54 electrons with spin and two valleys in a two-dimensional parabolic dot

N = 54 electrons with spin and two valleys have H = Σ½(pᵢ² + rᵢ²) + ΣV(rᵢⱼ) on ℝ², in oscillator units, with V = 2/r for each of 1431 pair distances r. E is the ground-state energy.

Bounds are rounded outwards (lower ones down, upper ones up). Gaps come from the printed numbers.

Filling shells gives 4 × 1 + 8 × 2 + 12 × 3 + 16 × 4 + 14 × 5 = 190 for V = 0, of which 189 is internal. Keeping fractions x of the internal kinetic energy and y of the trap leaves 189√(xy).

Tangent: convexity in r² gives 1/r ≥ 3/(2 × 4.9) − r²/(2 × 4.9³). Over 1431 pairs that uses 54 × 2/4.9³ = 0.917985 of the trap, so E ≥ 1 + 189√0.082015 + 4293/4.9, at least 931.24.

Pairs: give them 0.7 of the kinetic energy and 0.97 of the trap, as 1.4p²/54 + 0.97r²/108 + 2/r each. Its levels are certified to be at least 0.6499 if even and 0.6511 if odd, and the Young diagram [4¹³,2] allows the most even pairs, (1431 − 259)/2 = 586. So E ≥ 1 + 189√(0.3 × 0.03) + 586 × 0.6499 + 845 × 0.6511 ≥ 949.95. Giving them everything, as Hall and Post do, yields 949.61.

Onsager: centre a countercharge 54 on the centre of mass, ρ = 0, with surface density ∝ √(6.5² − ρ²). In the plane its potential is at least 40.5π(1 − ρ²/84.5)/6.5, and its self-energy is 874.8π/6.5. Spreading each electron on a sphere of radius 6.5/√162 costs at most √162/6.5. As field energy is positive, ΣV + 0.92661 × ½Σρᵢ² ≥ 2 × (634.215 − 105.740) up to rounding, so E ≥ 1 + 189√0.07339 + 1056.950, at least 1109.15.

From above, average the C(20, 14) determinants of least quanta at internal frequency Ω. By relative quanta q, with 1/r in units of √(πΩ/2):
q | pairs | ⟨1/r⟩ | product
0 | 417339/2432 | 1 | 171.603
1 | 13425/38 | 1/2 | 176.645
2 | 64341/304 | 1/2 | 105.824
3 | 90735/304 | 3/8 | 111.926
4 | 167895/1216 | 3/8 | 51.777
5 | 23565/152 | 5/16 | 48.448
6 | 2079/38 | 5/16 | 17.097
7 | 12495/304 | 35/128 | 11.239
8 | 17199/2432 | 35/128 | 1.934
The sum is 696.493, so the energy is 1 + 94.5(Ω + 1/Ω) + 1745.849√Ω, and Ω = 0.22 gives E ≤ 1270.22.

Relative to the shift 1270.22 − 190, the gaps are 31% for the tangent, 30% for pairs and 15% for Onsager, so 1109.15 ≤ E ≤ 1270.22.

For other N:
N | free | tangent point | tangent bound | radius | Onsager | Ω | upper
27 | 68 | 3.95 | 291.15 | 5.2 | 324.58 | 0.25 | 394.84
53 | 185 | 4.9 | 902.57 | 6.45 | 1073.54 | 0.22 | 1231.02
55 | 195 | 4.95 | 960.18 | 6.5 | 1145.46 | 0.22 | 1309.90
108 | 532 | 6.15 | 2961.42 | 8.1 | 3701.77 | 0.19 | 4067.86